Contact forces on a line: energy bounds for AAB, AAAB, AAAAB and AAAAAB with masses 1 : 3

Particles on a continuous line, at zero total momentum, have H = Σpᵢ²/2mᵢ − Σgᵢⱼ δ(xᵢ − xⱼ), with ħ = 1, masses m_A = 1 and m_B = 3, and couplings g_AA = 3 and g_AB = 1. Like particles are bosons. Bound the bottom E of the spectrum of AAB, AAAB, AAAAB and AAAAAB, and test its stability.

Bounds given as decimals are rounded outwards (lower ones down, upper ones up), and decimal values of ε down. Percentages come from the printed numbers.

Pairs. If the kinetic energy is shared out as Σaᵢⱼpᵢⱼ², with pᵢⱼ conjugate to xᵢ − xⱼ, each attractive pair contributes at least −g²/4a. With μ the reduced mass, the naive a = 1/[2μ(N − 1)], for N particles, drops the pairs' overall motion, and Hall and Post's a = (mᵢ + mⱼ)/(2μΣm) does not. Their optimized version also mixes spectators' momenta into each pᵢⱼ (particles are numbered alphabetically). Percentages are gaps to the best upper bound, relative to its size.
For AAB, the attractive pairs AA and AB get a = (1/2, 1/3) and E ≥ −9/2 + 2 × (−3/4) = −6 (62%), or a = (2/5, 8/15) and E ≥ −45/8 + 2 × (−15/32) = −105/16 (78%). With p₁₂ = (p₁ − p₂)/2 and p₁₃ = (p₁ − p₃)/2 + (1/10)p₂, the shares can be a = (0.8958, 0.3255), rounded down, and E ≥ −4.048 (9.6%).
For AAAB, the attractive pairs AA and AB get a = (1/3, 2/9) and E ≥ 3 × (−27/4) + 3 × (−9/8) = −189/8 (93%), or a = (1/3, 4/9) and E ≥ 3 × (−27/4) + 3 × (−9/16) = −351/16 (79%). With p₁₂ = (p₁ − p₂)/2 and p₁₄ = (p₁ − p₄)/2 + (1/14)(p₂ + p₃), the shares can be a = (0.61333, 0.21777), rounded down, and E ≥ −14.45 (18%).
For AAAAB, the attractive pairs AA and AB get a = (1/4, 1/6) and E ≥ 6 × (−9) + 4 × (−3/2) = −60 (112%), or a = (2/7, 8/21) and E ≥ 6 × (−63/8) + 4 × (−21/32) = −399/8 (77%). With p₁₂ = (p₁ − p₂)/2 and p₁₅ = (p₁ − p₅)/2 + (1/18)(p₂ + p₃ + p₄), the shares can be a = (0.46759, 0.16406), rounded down, and E ≥ −34.97 (24%).
For AAAAAB, the attractive pairs AA and AB get a = (1/5, 2/15) and E ≥ 10 × (−45/4) + 5 × (−15/8) = −975/8 (126%), or a = (1/4, 1/3) and E ≥ 10 × (−9) + 5 × (−3/4) = −375/4 (74%). With p₁₂ = (p₁ − p₂)/2 and p₁₆ = (p₁ − p₆)/2 + (1/22)(p₂ + p₃ + p₄ + p₅), the shares can be a = (0.37823, 0.13170), rounded down, and E ≥ −68.98 (28%).

Orderings. Cut space into the orderings of the particles, and split each contact's g into shares y and y′ for the two orderings that meet there. In one ordering, give the particles numbers u that step up by y from left to right. Completing the squares |∂ᵢΨ + 2mᵢuᵢΨ|², with Σmu shifted to 0, absorbs those shares and leaves the energy ε = −2[Σmu² − (Σmu)²/Σm], so E ≥ min ε. One choice is y = g/2. Another is Barta's, 2mᵢuᵢ = −∂ᵢ ln ψ for ψ = exp(−Σκᵢⱼ|xᵢ − xⱼ|) with κ = μg, and then ε is ψ's local energy. Mirror images are counted together.
For AAB, κ = 3/2 (AA) and 3/4 (AB).
ordering | ε for y = g/2 | 2mu from ψ | its ε
AAB | −6 | −9/4, 3/4, 3/2 | −51/16
ABA | −1 | −9/4, 0, 9/4 | −81/16
Halving is limited by AAB, where u = (0, 3/2, 2) and E ≥ −2[57/4 − (15/2)²/5] = −6 (62%). Barta's choice is limited by ABA, and gives E ≥ −81/16 (37%).
For AAAB, κ = 3/2 (AA) and 3/4 (AB).
ordering | ε for y = g/2 | 2mu from ψ | its ε
AAAB | −21 | −15/4, −3/4, 9/4, 9/4 | −171/16
AABA | −23/3 | −15/4, −3/4, 3/4, 15/4 | −231/16
Halving is limited by AAAB, where u = (0, 3/2, 3, 7/2) and E ≥ −2[48 − 15²/6] = −21 (72%). Barta's choice is limited by AABA, and gives E ≥ −231/16 (18%).
For AAAAB, κ = 3/2 (AA) and 3/4 (AB).
ordering | ε for y = g/2 | 2mu from ψ | its ε
AAAAB | −339/7 | −21/4, −9/4, 3/4, 15/4, 3 | −201/8
AAABA | −174/7 | −21/4, −9/4, 3/4, 3/2, 21/4 | −123/4
AABAA | −17 | −21/4, −9/4, 0, 9/4, 21/4 | −261/8
Halving is limited by AAAAB, where u = (0, 3/2, 3, 9/2, 5) and E ≥ −2[213/2 − 24²/7] = −339/7 (71%). Barta's choice is limited by AABAA, and gives E ≥ −261/8 (16%).
For AAAAAB, κ = 3/2 (AA) and 3/4 (AB).
ordering | ε for y = g/2 | 2mu from ψ | its ε
AAAAAB | −1455/16 | −27/4, −15/4, −3/4, 9/4, 21/4, 15/4 | −195/4
AAAABA | −895/16 | −27/4, −15/4, −3/4, 9/4, 9/4, 27/4 | −225/4
AAABAA | −615/16 | −27/4, −15/4, −3/4, 3/4, 15/4, 27/4 | −60
Halving is limited by AAAAAB, where u = (0, 3/2, 3, 9/2, 6, 13/2) and E ≥ −2[777/4 − (69/2)²/8] = −1455/16 (68%). Barta's choice is limited by AAABAA, and gives E ≥ −60 (11%).

Best shares. Maximizing min ε, with y + y′ ≥ g at each contact, is a convex problem, whose solution is rounded here. The last column compares its multipliers with the orderings' probabilities in the best one-term trial state, each rounded so that they add up to 1. For AAB:
ordering | y | ε | probability
AAB | 1.5, 0.035 | −3.729 | 0.672 / 0.721
ABA | 0.965, 0.965 | −3.725 | 0.328 / 0.279
So E ≥ −3.729, and with six decimals in y, E ≥ −3.728 (0.92%, 0.05 s).
For AAAB:
ordering | y | ε | probability
AAAB | 1.5, 1.5, −0.45 | −12.31 | 0.507 / 0.569
AABA | 1.5, 0.5, 1.45 | −12.34 | 0.493 / 0.431
So E ≥ −12.34, and with six decimals in y, E ≥ −12.323 (0.79%, 0.01 s).
For AAAAB:
ordering | y | ε | probability
AAAAB | 1.5, 1.5, 1.5, −0.94 | −28.39 | 0.407 / 0.469
AAABA | 1.5, 1.5, 0.02, 1.94 | −28.43 | 0.396 / 0.360
AABAA | 1.5, 0.98, 0.98, 1.5 | −28.45 | 0.197 / 0.171
So E ≥ −28.45, and with six decimals in y, E ≥ −28.42 (0.64%, 0.02 s).
For AAAAAB:
ordering | y | ε | probability
AAAAAB | 1.5, 1.5, 1.5, 1.5, −1.43 | −54.25 | 0.340 / 0.404
AAAABA | 1.5, 1.5, 1.5, −0.46, 2.43 | −54.35 | 0.331 / 0.314
AAABAA | 1.5, 1.5, 0.5, 1.46, 1.5 | −54.17 | 0.329 / 0.282
So E ≥ −54.35, and with six decimals in y, E ≥ −54.26 (0.48%, 0.02 s).

Upper bounds. The state exp(−Σ c × gap between neighbours) is continuous if each rate c depends only on the two groups that the gap separates, and an ordering then has weight Π1/c, as does its mirror image.
For AAB, ψ has c = 9/4 (A|AB) and 3/2 (B|AA), and the weighted mean of its ε gives E ≤ −117/32. Rates (2.2, 1.7) give −3.681, and a sum of six such terms gives −3.694 (0.2 s).
For AAAB, ψ has c = 15/4 (A|AAB), 9/4 (B|AAA) and 9/2 (AA|AB), and the weighted mean of its ε gives E ≤ −387/32. Rates (3.7, 2.8, 4.7) give −12.201, and a sum of six such terms gives −12.227 (0.5 s).
For AAAAB, ψ has c = 21/4 (A|AAAB), 3 (B|AAAA), 15/2 (AA|AAB) and 27/4 (AB|AAA), and the weighted mean of its ε gives E ≤ −447/16. Rates (5.2, 4, 7.6, 7.2) give −28.20, and a sum of six such terms gives −28.24 (1.2 s).
For AAAAAB, ψ has c = 27/4 (A|AAAAB), 15/4 (B|AAAAA), 21/2 (AA|AAAB), 9 (AB|AAAA) and 45/4 (AAA|AAB), and the weighted mean of its ε gives E ≤ −855/16. Rates (6.7, 5.2, 11, 9.9, 12) give −53.78, and a sum of six such terms gives −54.00 (8.6 s).

Result. The same method bounds the fragments, whose energies are the break-up thresholds. For AAB, −3.728 ≤ E ≤ −3.694. The thresholds obey E(AA) ≥ −9/4 and E(AB) ≥ −3/8, so AAB is stable by at least 1.4. For AAAB, −12.323 ≤ E ≤ −12.227. The thresholds obey E(AAA) ≥ −9.000, E(AAB) ≥ −3.728 and E(AB) + E(AA) ≥ −2.625, so AAAB is stable by at least 3.2. For AAAAB, −28.42 ≤ E ≤ −28.24. The thresholds obey E(AAAA) ≥ −22.50, E(AAAB) ≥ −12.33, E(AAA) + E(AB) ≥ −9.38 and E(AAB) + E(AA) ≥ −5.98, so AAAAB is stable by at least 5.7. For AAAAAB, −54.26 ≤ E ≤ −54.00. The thresholds obey E(AAAAA) ≥ −45.00, E(AAAAB) ≥ −28.42, E(AAAA) + E(AB) ≥ −22.88 and E(AAAB) + E(AA) ≥ −14.58, and the rest are no lower than the last, so AAAAAB is stable by at least 9.0.